The bottom of a frustrated band on an infinite decorated chain of four sites per cell

The operator cᵢ† puts a particle on site i. H is the sum of h over all shifts of the site numbers by multiples of 4. Enclose the lowest one-particle energy E₀ for
  (a) h = (−c₁†c₂ − c₁†c₄ + 2c₁†c₆ − c₂†c₆ + 2c₃†c₄ − c₄†c₅ + h.c.) − c₁†c₁ − c₂†c₂ − c₄†c₄
  (b) h = (c₁†c₂ − 2c₁†c₄ + 2c₁†c₆ + 2c₂†c₆ − 2c₃†c₄ + 2c₄†c₅ + h.c.) − c₁†c₁ + c₃†c₃ + c₄†c₄
  (c) h = (−c₁†c₂ + 2c₁†c₄ + 2c₁†c₆ − 2c₂†c₆ − c₃†c₄ − 2c₄†c₅ + h.c.) + 2c₁†c₁ + 2c₂†c₂
  (d) h = (−2c₁†c₂ − 2c₁†c₄ + c₁†c₆ − 2c₂†c₆ + c₃†c₄ − 2c₄†c₅ + h.c.) − c₁†c₁ + 2c₂†c₂ + 2c₄†c₄

Bounds, including intermediate ones, are rounded outwards (lower ones down, upper ones up). Percentages come from the rounded numbers as printed.

(a) For amplitudes that gain a phase z = exp(ik) per cell, H becomes
  [−1, −1 + 2z, 0, −1 − z⁻¹]
  [−1 + 2z⁻¹, −1 − z − z⁻¹, 0, 0]
  [0, 0, 0, 2]
  [−1 − z, 0, 2, −1]
Making every hopping negative can only lower E₀, as replacing ψ by |ψ| shows. The least ratio Hψ/ψ of any positive ψ is then a lower bound (Barta). With all hoppings negative and z = 1, (7, 8, 2, 4) goes to (−39, −45, −8, −22), so E₀ ≥ −45/8 ≥ −5.63.

With the true signs, and x = cos k in [−1, 1], the leading minors of H + 4.1 are
  3.1
  −2.2x + 4.61 ≥ 2.41, least at x = 1
  −9.02x + 18.901 ≥ 9.881, least at x = 1
  16.4x² − 28.182x + 14.7331 ≥ 2.6260, least at x ≈ 0.859
The last is never negative and the others are positive, so by Sylvester's criterion E₀ ≥ −4.1. But det(H + 4) = 16x² − 24x + 8 is −0.96 at x = 0.8, so a level lies below −4.

Hence −4.1 ≤ E₀ ≤ −4, a gap of 3.1% of the upper bound's depth below the spectrum's mean (at −3/4). Numerically (uncertified) E₀ ≈ −4.0287, so the lower bound has 71% of the slack.

(b) Now H(z) is
  [−1, 1 + 2z, 0, −2 + 2z⁻¹]
  [1 + 2z⁻¹, 2z + 2z⁻¹, 0, 0]
  [0, 0, 1, −2]
  [−2 + 2z, 0, −2, 1]
With all hoppings negative and z = 1, (8, 9, 2, 5) goes to (−55, −60, −8, −31), so E₀ ≥ −55/8 ≥ −6.88.

With the true signs, the leading minors of H + 5 are
  4
  12x + 15 ≥ 3, least at x = −1
  72x + 90 ≥ 18, least at x = −1
  192x² + 432x + 240 ≥ 0, least at x = −1
So E₀ ≥ −5. The determinant reaches 0. The bounds meet, so E₀ = −5.

(c) Now H(z) is
  [2, −1 + 2z, 0, 2 − 2z⁻¹]
  [−1 + 2z⁻¹, 2 − 2z − 2z⁻¹, 0, 0]
  [0, 0, 0, −1]
  [2 − 2z, 0, −1, 0]
With all hoppings negative and z = 1, (8, 9, 2, 7) goes to (−39, −42, −7, −34), so E₀ ≥ −39/8 ≥ −4.88.

With the true signs, the leading minors of H + 3.7 are
  5.7
  −18.8x + 27.49 ≥ 8.69, least at x = 1
  −69.56x + 101.713 ≥ 32.153, least at x = 1
  −118.4x² + 48.548x + 180.1281 ≥ 13.1801, least at x = −1
So E₀ ≥ −3.7. But det(H + 3.6) = −115.2x² + 56.416x + 153.9856 is −17.6304 at x = −1, so a level lies below −3.6.

Hence −3.7 ≤ E₀ ≤ −3.6, a gap of 2.2% of the upper bound's depth below the spectrum's mean (at 1). Numerically E₀ ≈ −3.6584, so the upper bound has 58% of the slack.

(d) Now H(z) is
  [−1, −2 + z, 0, −2 − 2z⁻¹]
  [−2 + z⁻¹, 2 − 2z − 2z⁻¹, 0, 0]
  [0, 0, 0, 1]
  [−2 − 2z, 0, 1, 2]
With all hoppings negative and z = 1, (5, 4, 1, 3) goes to (−29, −23, −3, −15), so E₀ ≥ −29/5 = −5.8.

With the true signs, the leading minors of H + 4.2 are
  3.2
  −8.8x + 14.84 ≥ 6.04, least at x = 1
  −36.96x + 62.328 ≥ 25.368, least at x = 1
  134.4x² − 294.272x + 163.2736 ≥ 3.4016, least at x = 1
So E₀ ≥ −4.2. But det(H + 4.1) = 131.2x² − 270.564x + 133.8991 is −5.4649 at x = 1, so a level lies below −4.1.

Hence −4.2 ≤ E₀ ≤ −4.1, a gap of 2.1% of the upper bound's depth below the spectrum's mean (at 3/4). Numerically E₀ ≈ −4.1634, so the upper bound has 63% of the slack.